Ground-state bootstrap of a double well coupled to two harmonic modes

On the whole of ℝ³, with ħ = 1, H = ½(p_x² + p_y² + p_z²) + V and
  V = 0.25(x² − 1)² + (y − x)² + (z − x²/2)².
Bound the ground energy E₀ on both sides.

Bounds, including derived ones, are rounded outwards (lower ones down, upper ones up). Widths, growth factors and percentages come from the printed numbers, and keep two significant digits.

Expanded, V = 0.5x⁴ − x²z + 0.5x² − 2xy + y² + z² + 0.25. The ground state is invariant under (x, y) → (−x, −y). The partial derivatives of V are
  V_x = 2x³ − 2xz + x − 2y
  V_y = −2x + 2y
  V_z = −x² + 2z
Stationarity, ⟨[H, O]⟩ = 0, gives
  O = xp_x: ⟨p_x²⟩ = 2⟨x⁴⟩ − 2⟨x²z⟩ + ⟨x²⟩ − 2⟨xy⟩
  O = yp_y: ⟨p_y²⟩ = −2⟨xy⟩ + 2⟨y²⟩
  O = zp_z: ⟨p_z²⟩ = −⟨x²z⟩ + 2⟨z²⟩
  O = p_z: −⟨x²⟩ + 2⟨z⟩ = 0
  O = xp_y − yp_x: −2⟨x³y⟩ + 2⟨xyz⟩ − 2⟨x²⟩ + ⟨xy⟩ + 2⟨y²⟩ = 0
So E₀ = ⟨ε⟩, with ε = 1.5x⁴ − 2.5x²z + x² − 4xy + 2y² + 2z² + 0.25.

Every state has ⟨O†O⟩ ≥ 0, and the ground state also has ⟨O†[H, O]⟩ ≥ 0, as O cannot lower its energy. For O = ∂_x + W, with a polynomial W, these are ⟨P⟩ ≥ 0 and ⟨N⟩ ≥ 0, where
  P = xV_x + W² − W_x, N = ½V_xx − 2WV_x + 0.5|∇W|², and likewise in the other variables.

From below:
  O = ∂_x + 1.1x − 0.87y: P₁ = 2x⁴ − 2x²z + 2.21x² − 3.914xy + 0.7569y² − 1.1
  O = ∂_y − 0.87x + 1.1y: P₂ = 0.7569x² − 3.914xy + 3.21y² − 1.1
  O = ∂_z + 1.4z − 0.69x²: P₃ = 0.4761x⁴ − 2.932x²z + 3.96z² − 1.4
  ε − 0.5P₁ − 0.5P₂ − 0.5P₃ = 0.26195x⁴ − 0.034x²z − 0.48345x² − 0.086xy + 0.01655y² + 0.02z² + 2.05
This equals 1.68 + Σ vᵀGv, where the positive pivots of G's Gaussian elimination show that it is a sum of squares:
  v = (z, x², 1), G = [0.02, −0.017, 0; −0.017, 0.26195, −0.298725; 0, −0.298725, 0.37], pivots ≈ 0.020, 0.25, 0.0094
  v = (y, x), G = [0.01655, −0.043; −0.043, 0.114], pivots ≈ 0.017, 0.0023
Hence E₀ ≥ 1.68.

Give weight 1 to x and weight 2 to y, z and each momentum. Both conditions, for all O up to a total weight, and stationarity, for products of two such O, form a semidefinite program in the moments. Its least and greatest ⟨H⟩ bound E₀, and its duals are checked exactly. The width between the bounds is relative to the zero-point energy, E₀ − min V ≈ 2.09.

constraints | free moments | lower | upper | width | seconds
⟨V⟩ with position moments only | 7 | 0 | none | — | 0.01
weight 2, without ⟨O†[H, O]⟩ ≥ 0 | 6 | 1.77 | none | — | 0.02
weight 2 (8 operators) | 6 | 1.77 | 2.41 | 0.31 | 0.04
weight 3 (14 operators) | 15 | 2.083 | 2.173 | 0.043 | 0.06
weight 4 (35 operators) | 33 | 2.093443 | 2.093546 | 4.9×10⁻⁵ | 0.3
weight 5 (56 operators) | 71 | 2.0934814 | 2.0934857 | 2.1×10⁻⁶ | 1
weight 6 (112 operators) | 117 | 2.09348314 | 2.09348316 | 9.6×10⁻⁹ | 10

Trial states give E₀ ≤ 2.34 (Hartree product) and E₀ ≤ 2.09348316 (24 oscillator states a variable). The bootstrap's upper bound passes the first at weight 3.

With constraints left out at weight 4, each bound's distance from the opposite end of the best interval, [2.09348314, 2.09348316], grows by the factor in brackets:

restriction | lower | upper
momenta appear in no product | 2.076 (×440) | 2.34 (×3900)
no product of two momenta | 2.09279 (×17) | 2.0952 (×27)
⟨O†O⟩ only to weight 3 | 2.09284 (×16) | 2.0962 (×43)
no O of weight 4 acts on y | 2.09296 (×13) | 2.0962 (×43)
no O of weight 4 acts on z | 2.09300 (×12) | 2.0967 (×51)

The same constraints bound other means. The further columns are uncertified.

mean of | certified at weight 4 | a loose optimum at weight 2, without ⟨O†[H, O]⟩ ≥ 0 | Hartree product state
z | [0.26515, 0.26547] | 0.56 | 0.16
x² | [0.53031, 0.53093] | 1.12 | 0.32
y² | [0.64335, 0.64395] | 1.18 | 0.35
z² | [0.45531, 0.45540] | 0.67 | 0.38
xy | [0.34425, 0.34487] | 0.90 | 0 within 10⁻⁴
y²z² | [0.34032, 0.34070] | not fixed | 0.13
x²z² | [0.31309, 0.31351] | not fixed | 0.12
x⁴ | [0.70739, 0.70805] | 1.26 | 0.29
p_x² | [0.80198, 0.80234] | 0.58 | 0.79

O = 0.93x + y + 0.24xz − 0.08x³ has zero mean, ⟨O[H, O]⟩ ≤ 0.909 and ⟨O²⟩ ≥ 1.7565, so E₁ − E₀ ≤ 0.518 (diagonalization gives 0.510). A Gaussian with variances 0.31, 0.35 and 0.35, centred at (0, 0, 0.16), gives E₀ ≤ 2.343, above the best upper bound by 12% of the zero-point energy. The harmonic approximation min V + ½Σω, with min V ≈ 0 and ω ≈ 0.73, 1.41, 2.73, gives 2.435, which is provably too high.